Both bounds from the moments of r₁₂: masses 3 and 1 with the repulsion 1/(3r)

In the 3D continuum, two particles around a fixed centre have, in scaled units,
H = p₁²/6 + p₂²/2 − 1/r₁ − 1/r₂ + V, with V = 1/(3r₁₂).
Bound the lowest energy E.

Final and intermediate bounds are rounded outwards (lower ones down, upper ones up), with their terms rounded in the safe direction and Δ down. Gaps come from the printed bounds.

1. The bare state. Without V the ground state is φ = exp(−3r₁ − r₂), at −2, and the next level is 3/8 higher. That alone gives E ≥ −2. Convolving the two clouds gives u = r₁₂ the density −(81u/64 − 81u²/16)e^(−2u) + (81u/64 + 27u²/16)e^(−6u), so
⟨1/u⟩ = 57/64, ⟨u⟩ = 205/128, ⟨u²⟩ = 10/3, ⟨u³⟩ = 9851/1152, ⟨u⁴⟩ = 235/9, ⟨u⁵⟩ = 639755/6912.

2. Lower bounds. For any f(u), write ⟨f⟩φ as fφ plus a part orthogonal to φ. A state's overlap with the first is limited by its ⟨V⟩, and with the second by its excitation energy, through Cauchy–Schwarz. So E ≥ −2 + Δ whenever 0 < Δ < 3/8 and ⟨f⟩²/Δ ≥ ⟨f²/V⟩ + Var f/(3/8 − Δ).
f = 1 is Bazley's choice: ⟨1/V⟩ ≤ 4.8047 allows Δ = 0.2081, so E ≥ −1.7919.
f = 1 − 0.15u: f² = 1 − 0.3u + 0.0225u², ⟨f⟩ ≥ 0.75976, ⟨f²/V⟩ ≤ 2.3819 and Var f ≤ 0.01729. As 0.75976²/0.2307 ≥ 2.3819 + 0.01729/(3/8 − 0.2307), E ≥ −1.7693.
f = 1 − 0.25u + 0.024u²: f² = 1 − 0.5u + 0.1105u² − 0.012u³ + 0.000576u⁴, ⟨f⟩ ≥ 0.67960, ⟨f²/V⟩ ≤ 1.8594 and Var f ≤ 0.01811. As 0.67960²/0.2324 ≥ 1.8594 + 0.01811/(3/8 − 0.2324), E ≥ −1.7676.

3. Upper bounds. The trial state g(u)φ lies ⟨(2/3)g′² + Vg²⟩/⟨g²⟩ above −2.
g = 1: E ≤ −2 + 0.29688 ≤ −1.7031.
g = 1 + 0.3u: g² = 1 + 0.6u + 0.09u² and g′² = 0.09, so E ≤ −2 + (0.06 + 0.54493)/2.2609 ≤ −1.7324.
g = 1 + 0.2u + 0.03u²: g² = 1 + 0.4u + 0.1u² + 0.012u³ + 0.0009u⁴ and g′² = 0.04 + 0.024u + 0.0036u², so E ≤ −2 + (0.06030 + 0.49950)/2.1000 = −6067/3500 ≤ −1.7334.

Result: −1.7676 ≤ E ≤ −1.7334. Relative to the trial energy's rise above step 1, 0.2666, the gaps are 21.9% (constant f), 13.5% (linear f) and 12.8% (quadratic f). A large basis gives −1.7401 (uncertified), 0.0275 above the lower bound and 0.0067 below the upper.